Young-diagram inequalities for an SU(3) strip with four sites and two squares per cell

For each n ∈ ℤ, the sites aₙ, bₙ, cₙ and dₙ have three states (colours), P swaps two sites, and

H = Σₙ [P(aₙ, bₙ) + P(bₙ, dₙ) + P(aₙ, cₙ) + P(cₙ, dₙ) + P(bₙ, aₙ₊₁) + P(dₙ, bₙ₊₁)].

Bound the ground-state energy per cell, e, in exact rationals.

Bounds and percentage ranges are rounded outwards (lower ends down, upper ends up), but values after ≈ are rounded to the nearest. The gap and percentages come from the printed bounds.

Averaged over n, let x = ⟨P(aₙ, bₙ) + P(bₙ, dₙ)⟩/2, y = ⟨P(aₙ, cₙ) + P(cₙ, dₙ)⟩/2 and z = ⟨P(bₙ, aₙ₊₁) + P(dₙ, bₙ₊₁)⟩/2, so that e = 2x + 2y + 2z. A block here is two groups of sites, with one coupling inside each and one between them. The sum P(A) of all swaps in a group equals Σ(column − row) over the boxes of its Young diagram, which has at most three rows and is written by row lengths. The swaps across are P(A; B) = P(A ∪ B) − P(A) − P(B), and α⊗β → γ gives the diagrams of A, B and A ∪ B. A block's lowest level, averaged over its images under the lattice's symmetries, is a linear inequality on the means, and a linear program combines these.

Single bonds give x ≥ −1, y ≥ −1 and z ≥ −1, so e ≥ −2 − 2 − 2 = −6. Such blocks of three gain nothing in x, y and z alone.

Blocks of four sites:
- P(b₁, b₂; d₁, a₂) is least for [11]⊗[2] → [211], at −2 + 1 − 1 = −2, tied with [2]⊗[11] → [211] and [2]⊗[2] → [22], so x + z ≥ −1 (the last optimum had −2).
Then e = 2(x + z) + 2y ≥ −2 − 2 = −4. An optimal point is x = 0, y = −1, z = −1. Such blocks of five or six gain nothing in x, y and z alone.

Bring in the uncoupled p = ⟨P(bₙ, cₙ₊₁) + P(cₙ, bₙ₊₁)⟩/2, which must cancel in the end:
- P(a₁, d₁; b₁, c₁) is least for [11]⊗[2] → [211], at −2 + 1 − 1 = −2, tied with [2]⊗[11] → [211] and [2]⊗[2] → [22], so x + y ≥ −1.
- P(c₁, d₁, a₂, d₂, a₃; b₂) is least for [32]⊗[1] → [321], at 0 − 2 = −2, tied with [41]⊗[1] → [411], so 2x + 2z + p ≥ −2.
- 2P(c₁, b₂; d₁) − P(c₁, b₂) is least for [11]⊗[1] → [111], at 2(−3 + 1) − (−1) = −3, tied with [2]⊗[1] → [21], so 2y + 2z − p ≥ −3.
Then e = (x + y) + (1/2)(2x + 2z + p) + (1/2)(2y + 2z − p) ≥ −1 − 1 − 3/2 = −7/2 = −3.5. An optimal point is x = −1/8, y = −7/8, z = −3/4, p = −1/4.

All two-group blocks of up to six among seven consecutive sites (ordered a₁, b₁, c₁, d₁, a₂, …), with 16 unknowns, stay at −7/2. The uncoupled p was picked with hindsight, by trying subsets of the means in this program's certificate.

From above, take products of antisymmetrized blocks. A swap is −1 inside one, and between blocks its mean is the chance of equal colours. Periods of 1, 2 and 3 cells were searched.
- Single sites, repeated every cell: give colour 1 to a₁, d₁ and colour 2 to b₁, c₁. Then x = 0, y = 0 and z = 0, so e ≤ 0.
- Pairs, repeated every two cells: antisymmetrize a₁b₁ in colours {1, 2}, c₁d₁ in colours {1, 3}, a₂b₂ in colours {2, 3} and c₂d₂ in colours {1, 3}. Then x = (−2×1 + 2×1/4)/4 = −3/8, y = (−2×1 + 2×1/4)/4 = −3/8 and z = 1/4, so e ≤ −1.
- Up to three sites, repeated every three cells: antisymmetrize a₁b₁c₁ in a singlet, d₁a₂b₂ in a singlet, c₂d₂b₃ in a singlet and a₃c₃d₃ in a singlet. Then x = (−2×1 + 4×1/3)/6 = −1/9, y = (2×1/3 − 4×1)/6 = −5/9 and z = (−2×1 + 4×1/3)/6 = −1/9, so e ≤ −14/9 ≈ −1.5556.

Numerically, weighted clusters of 9 sites certify e ≥ −2.963 (0.5 s for the best cluster tried), and a matrix-product state of bond dimension 32 certifies e ≤ −2.586 (4 s). The gap between the rational bounds −7/2 and −14/9 is 1.94, about 42% of the best upper bound's depth below the infinite-temperature energy of 2. By the numerical bounds, the rational lower bound's own error is 27 to 48% of that gap.

The matrix-product state has x = −0.1440, y = −0.6105, z = −0.5386 and p = 0.0917 (uncertified). Its excess over −7/2, which includes its own error, is the sum of each inequality's slack times its multiplier:

inequality | slack | multiplier | product
x + y ≥ −1 | 0.2455 | 1 | 0.2455
2x + 2z + p ≥ −2 | 0.7265 | 1/2 | 0.3633
2y + 2z − p ≥ −3 | 0.6101 | 1/2 | 0.3051

These products, from the rounded means, add up to 0.9139.